¹²²Pm in the d5/2–g7/2 shell model with a Gaussian force, spin 0

¹²²Pm is modelled as eleven protons and eleven neutrons outside an inert ¹⁰⁰Sn core, in the finite basis of the orbits 1d5/2 and 0g7/2 at ε = 0 and 0.2 MeV. They interact only through the force v exp(−r₁₂²/(0.8 b)²), for oscillator orbitals of length b, with v = −40, −40, 0 and 0 MeV in triplet-even, singlet-even, triplet-odd and singlet-odd states. Bound E, the lowest of the 231 levels with spin I = 0.

After allowing for any numerical error, bounds are rounded outwards (lower ones down, upper ones up). Gaps come from the printed numbers, and each set of other percentages is rounded to sum to 100%, counting any unlisted rest.

Diagonal elements of the interaction V, in MeV:
d5/2–d5/2, J = 0…5: −1.31, −0.76, −0.43, −0.57, −0.22, −1.08
d5/2–g7/2, J = 1…6: −1.59, −0.77, −0.55, −0.48, −0.30, −0.68 (T = 0) and 0, −0.07, −0.04, −0.17, −0.06, −0.58 (T = 1)
g7/2–g7/2, J = 0…7: −1.30, −0.89, −0.49, −0.50, −0.24, −0.51, −0.13, −1.21
Between J = 0 pairs in d5/2, g7/2, V ≈ [−1.31, −0.53; −0.53, −1.30].

Average over all determinants of protons (d5/2)⁶ (g7/2)⁵, neutrons (d5/2)⁶ (g7/2)⁵. Pair counts times means of the unrounded V, isospin 0 then 1, are 21·(−0.866281) + 45·(−0.359967) for d5/2–d5/2, 30·(−0.603776) + 90·(−0.214478) for d5/2–g7/2 and 14.0625·(−0.833177) + 30.9375·(−0.269616) for g7/2–g7/2. With Σε = 2, this centroid, taken without regard to spin, is −89.86.

H is the sum over 231 pairs of V + (ε₁ + ε₂)/21, whose lowest eigenvalues, with their (J, T), are at least −1.828 (0, 1), −1.807 (1, 0), −1.196 (7, 0), −1.091 (5, 0), −0.879 (1, 0), −0.769 (0, 1), −0.766 (2, 0), −0.676 (3, 0), −0.675 (6, 0) and −0.617 (2, 1). So E ≥ 231·(−1.828) ≥ −422.27. By Yang's bound one pair state holds at most 22·8/(2·28) = 22/7 pairs, so filling the multiplets gives E ≥ (66/7)·(−1.828) + (66/7)·(−1.807) + (330/7)·(−1.196) + (242/7)·(−1.091) + (66/7)·(−0.879) + (66/7)·(−0.769) + (110/7)·(−0.766) + 22·(−0.676) + (286/7)·(−0.675) + 33·(−0.617) ≥ −218.77.

Minimizing ⟨H⟩ over two-body density matrices that obey necessary conditions gives a lower bound. Coupled to good angular momentum, the matrix has 43 entries, with ⟨I²⟩ = 0. D, Q and G require ⟨O†O⟩ ≥ 0 for O = aa, a†a† and a†a, and T1 and T2 require ⟨O†O + OO†⟩ ≥ 0 for a†a†a† and a†a†a, in blocks labelled by the rank and isospin of O. Where a row's optimum clearly violates a block not yet imposed, one is named.
conditions | blocks, largest size | E ≥ | gap | violated eigenvalue | time
D | 14, 3 | −354.22 | 7143% | G(1, 0): −12 | 20 ms
DQ | 28, 3 | −105.88 | 339% | G(0, 1): −0.92 | 40 ms
DG | 30, 4 | −98.05 | 124% | Q(4, 1): −0.20 | 50 ms
DQG | 44, 4 | −96.02 | 69% | T2(3/2, 1/2): −0.13 | 70 ms
+T1 | 63, 17 | −96.02 | 69% | T2(3/2, 1/2): −0.13 | 0.2 s
+T2 | 84, 49 | −94.80 | 35% | – | 0.8 s
From above, diagonalization (11,076 states, 3 s) gives −93.51. So −94.80 ≤ E ≤ −93.51 MeV, with the lower bound from the +T2 row, whose own certificate isn't printed. Gaps to that upper bound are shares of 3.65 MeV, the trial state's gain below the centroid.

In the trial state, the DQG certificate's squares make up its gap of 2.51 MeV (G 72%, Q 28%). Of its 16 G blocks, these matter most. Listed, from unrounded values, are the lowest eigenvalue at the DQ optimum, the MeV lost if the block is dropped, its squares' value in the trial state, and the main transitions in its leading square (where that is well determined).
block | eigenvalue | loss | value | transitions
(0, 1) | −0.92 | 3.2 | 0.82 | 67% g7/2→g7/2, 33% d5/2→d5/2
(5, 0) | −0.45 | 1.1 | 0.14 | 40% g7/2→d5/2, 29% g7/2→g7/2, 19% d5/2→d5/2
(1, 0) | −0.26 | 0.96 | 0.04 | –
(3, 0) | −0.40 | 0.86 | 0.09 | 52% g7/2→g7/2, 43% d5/2→d5/2
(1, 1) | −0.43 | 0.81 | 0.60 | 52% g7/2→g7/2, 21% d5/2→d5/2, 20% g7/2→d5/2
(6, 0) | 0.06 | 0.097 | 0.10 | 69% g7/2→d5/2, 31% d5/2→g7/2

The orbits' occupations (uncertified), and the number of pairs in the fullest J = 0 isotriplet:
optimum | d5/2 | g7/2 | pairs
DQ | 10.40 | 11.60 | 2.20
DQG | 10.47 | 11.53 | 3.98
+T1 | 10.47 | 11.53 | 3.98
+T2 | 10.95 | 11.05 | 3.66
diagonalization | 11.23 | 10.77 | 3.73

With ⟨H⟩ ≤ −93.51 added, the last rung proves that the lowest state has, on average, 8.16 to 12.00 nucleons in d5/2 and 9.99 to 13.84 in g7/2.